Choosing moments to bound the energy of an acyclic C₁₃H₁₅ radical in the Hubbard model

The molecule is C₁₃H₁₅, with the SMILES [CH2]C(=C)C(C=C(C=C)C=C)=CC=C. Its 13 carbons, numbered in that order, have one π orbital each, and the 12 bonds are 1–2–3, 4–5–6–7–8, 9–10, 11–12–13, 2–4, 4–11 and 6–9. The Hamiltonian is H = −t Σ hᵢⱼ + U Σ nᵢ↑nᵢ↓, where hᵢⱼ = Σσ (c†ᵢσ cⱼσ + h.c.) hops along a bond. Here t = 1 and U = 1, so energies are in units of t.

E₀ is the lowest energy of this finite lattice model with 13 π electrons. Which of 10 families of constraints raise a lower bound on it most?

Bounds are rounded outwards (lower ones down, upper ones up). Unless stated otherwise, gaps and percentages come from the printed numbers.

The Hückel levels are ±2.197, ±1.826, ±1.414, ±1, ±0.870, ±0.287 and 0, so 13 free electrons leave an open shell, with one in the orbital at 0, at a total of −15.19. With the interaction, the best determinant found gives E₀ ≤ −12.0797, and a matrix-product state of bond dimension 200 gives E₀ ≤ −12.3406. Their difference, 0.2609, serves as the correlation energy.

A ground state chosen with total Sᶻ = ½ makes the matrix ⟨A†B⟩ positive semidefinite for A, B in any list of operators, and has ⟨A†(Σnᵢ − 13)⟩ = ⟨A†(Sᶻ − ½)⟩ = 0, so the least ⟨H⟩ under these conditions is a lower bound. The first list has 1, cᵢσ, nᵢ, nᵢ↑nᵢ↓, cᵢ↑cᵢ↓, the spins Sᵢ and their adjoints. Averaging over particle–hole conjugation and the four permutations of the atoms that preserve H leaves 409 unknown moments, and the bound is −15.1872, which up to rounding is no better than dropping the interaction. No state has the optimal moments found. They make atom 2 empty, single and double with probabilities p₀ = 0.000, p₁ = 1.000 and p₂ = 0.000, for which Cauchy–Schwarz limits √(⟨h₁₂⟩² + ⟨h₂₃⟩² + ⟨h₂₄⟩²) to √(8p₁)(√p₀ + √p₂) = 0.00, yet they have √(1.314² + 1.314² + 0.722²) = 1.99.

At atom 2 the equations of motion are
  [c₂↑, H] = −c₁↑ − c₃↑ − c₄↑ + n₂↓c₂↑,
  [n₂↓c₂↑, H] = n₂↓c₂↑ − (n₂↓c₁↑ − S⁻₂c₁↓ + c†₁↓c₂↑c₂↓) − (n₂↓c₃↑ − S⁻₂c₃↓ + c†₃↓c₂↑c₂↓) − (n₂↓c₄↑ − S⁻₂c₄↓ + c†₄↓c₂↑c₂↓).
They suggest some of these 10 candidates, each taken together with adjoints, spin-rotated images and i ↔ j:
- Hubbard operators: nᵢ↓cᵢ↑ on the 13 atoms
- hops: Σσ c†ᵢσ cⱼσ on the 12 bonds
- singlet pairs: cᵢ↑cⱼ↓ − cᵢ↓cⱼ↑ on the 12 bonds
- spin-dressed electrons: Sᶻᵢcⱼ↑ + S⁻ᵢcⱼ↓ on the 12 bonds
- charge-dressed electrons: nᵢcⱼ↑ on the 12 bonds
- spin-3/2 operators: S⁺ᵢcⱼ↓ on the 12 bonds
- spin-dressed Hubbard operators: Sᶻᵢ(nⱼ↓ − ½)cⱼ↑ + S⁻ᵢ(nⱼ↑ − ½)cⱼ↓ on the 12 bonds
- distant spin dressings: Sᶻᵢcₖ↑ + S⁻ᵢcₖ↓ on the 14 pairs i, k two bonds apart
- distant charge dressings: nᵢcₖ↑ on the 14 pairs i, k two bonds apart
- three-site density matrices: ρ ⪰ 0 on the 14 connected triples

Each round tries every candidate left. The table gives the share of the remaining gap that it closes, and the best is kept. A row ends when its family is kept, and too large means over 3500 moments. We stop after five rounds. Figures for sets whose bounds aren't printed use unrounded values.

candidate | round 1 | round 2 | round 3 | round 4 | round 5
Hubbard operators | 92%
hops | 48% | 0% | 0.1% | 0.5% | 0.1%
singlet pairs | 46% | 0% | 0% | 0% | 0%
spin-dressed electrons | 0% | 60%
charge-dressed electrons | 63% | 23% | 20% | 12% | too large
spin-3/2 operators | 0% | 1% | 20% | 4% | too large
spin-dressed Hubbard operators | 0.3% | 18% | 32% | 32%
distant spin dressings | 0% | 52% | 55%
distant charge dressings | 4% | 20% | 13% | 8% | too large
three-site density matrices | 75% | 32% | 30% | 21% | 14%

round | added | moments | largest block | seconds for the kept set | E₀ ≥ | gap/correlation energy
1 | Hubbard operators | 553 | 20 | 0.3 | −12.5669 | 87%
2 | spin-dressed electrons | 1029 | 38 | 1.3 | −12.4315 | 35%
3 | distant spin dressings | 1908 | 58 | 5.6 | −12.3815 | 16%
4 | spin-dressed Hubbard operators | 2878 | 76 | 17 | −12.3683 | 11%
5 | three-site density matrices | 3432 | 76 | 36 | −12.3644 | 9.1%

The spin-dressed electrons work together with the Hubbard operators: they raise the bound by under 0.001 in round 1, but by 0.1354 in round 2. Once the Hubbard operators are in, the gain from three-site density matrices falls from 2.132 to 0.073. Leaving one family out of the final set multiplies its gap by 4.4 (Hubbard operators), 2.00 (spin-dressed electrons), 1.98 (distant spin dressings), 1.36 (spin-dressed Hubbard operators) and 1.16 (three-site density matrices).

Here are some uncertified moments of the optima found, beside the symmetry-averaged trial state's. Spin correlations are left out where the energy needn't fix them yet.

moment | round 1 | round 2 | round 5 | trial state
⟨n₁↑n₁↓⟩ | 0.107 | 0.134 | 0.141 | 0.143
⟨n₂↑n₂↓⟩ | 0.219 | 0.217 | 0.219 | 0.219
⟨n₄↑n₄↓⟩ | 0.193 | 0.209 | 0.216 | 0.220
⟨n₅↑n₅↓⟩ | 0.176 | 0.195 | 0.204 | 0.211
⟨n₆↑n₆↓⟩ | 0.187 | 0.205 | 0.216 | 0.220
⟨h₁₂⟩ | 1.286 | 1.278 | 1.281 | 1.285
⟨h₂₄⟩ | 0.741 | 0.747 | 0.731 | 0.722
⟨h₄₅⟩ | 1.093 | 1.057 | 1.026 | 1.013
⟨h₄,₁₁⟩ | 1.250 | 1.307 | 1.348 | 1.367
⟨h₅₆⟩ | 1.253 | 1.315 | 1.352 | 1.372
⟨S₁·S₂⟩ | – | −0.217 | −0.212 | −0.212
⟨S₂·S₄⟩ | – | −0.075 | −0.062 | −0.058
⟨S₄·S₅⟩ | – | −0.149 | −0.131 | −0.118
⟨S₄·S₁₁⟩ | – | −0.225 | −0.223 | −0.222

The mean occupations per one-electron orbital, each rounded on its own, are:

level | round 1 | round 2 | round 5 | trial state
−2.197 | 1.995 | 1.991 | 1.990 | 1.990
−1.826 | 1.991 | 1.988 | 1.988 | 1.987
−1.414 | 1.984 | 1.982 | 1.981 | 1.981
−1.000 | 1.969 | 1.974 | 1.974 | 1.974
−0.870 | 1.960 | 1.969 | 1.970 | 1.972
−0.287 | 1.707 | 1.845 | 1.902 | 1.943
0.000 | 1.000 | 1.000 | 1.000 | 1.000
0.287 | 0.293 | 0.154 | 0.098 | 0.057
0.870 | 0.040 | 0.031 | 0.030 | 0.028
1.000 | 0.031 | 0.026 | 0.026 | 0.026
1.414 | 0.015 | 0.018 | 0.019 | 0.019
1.826 | 0.009 | 0.012 | 0.012 | 0.013
2.197 | 0.005 | 0.009 | 0.010 | 0.010

With the multipliers checked in interval arithmetic, the families kept give −12.3644 ≤ E₀ ≤ −12.3406. For other values of U, here is the bracket with the first list and Hubbard operators, and the share of it that one more family closes.

U | 2 | 4 | 8 | 16
E₀ ≤ | −10.041 | −6.885 | −3.946 | −2.057
E₀ ≥ | −10.625 | −7.929 | −5.044 | −2.807
hops | 0% | 0% | 0% | 1%
singlet pairs | 0% | 0% | 0% | 0.3%
spin-dressed electrons | 59% | 57% | 58% | 61%
charge-dressed electrons | 18% | 18% | 18% | 16%
spin-3/2 operators | 0.4% | 0.4% | 0.3% | 1%
spin-dressed Hubbard operators | 20% | 28% | 52% | 63%
distant spin dressings | 42% | 30% | 19% | 10%
distant charge dressings | 12% | 5% | 1% | 0.1%
three-site density matrices | 34% | 36% | 43% | 49%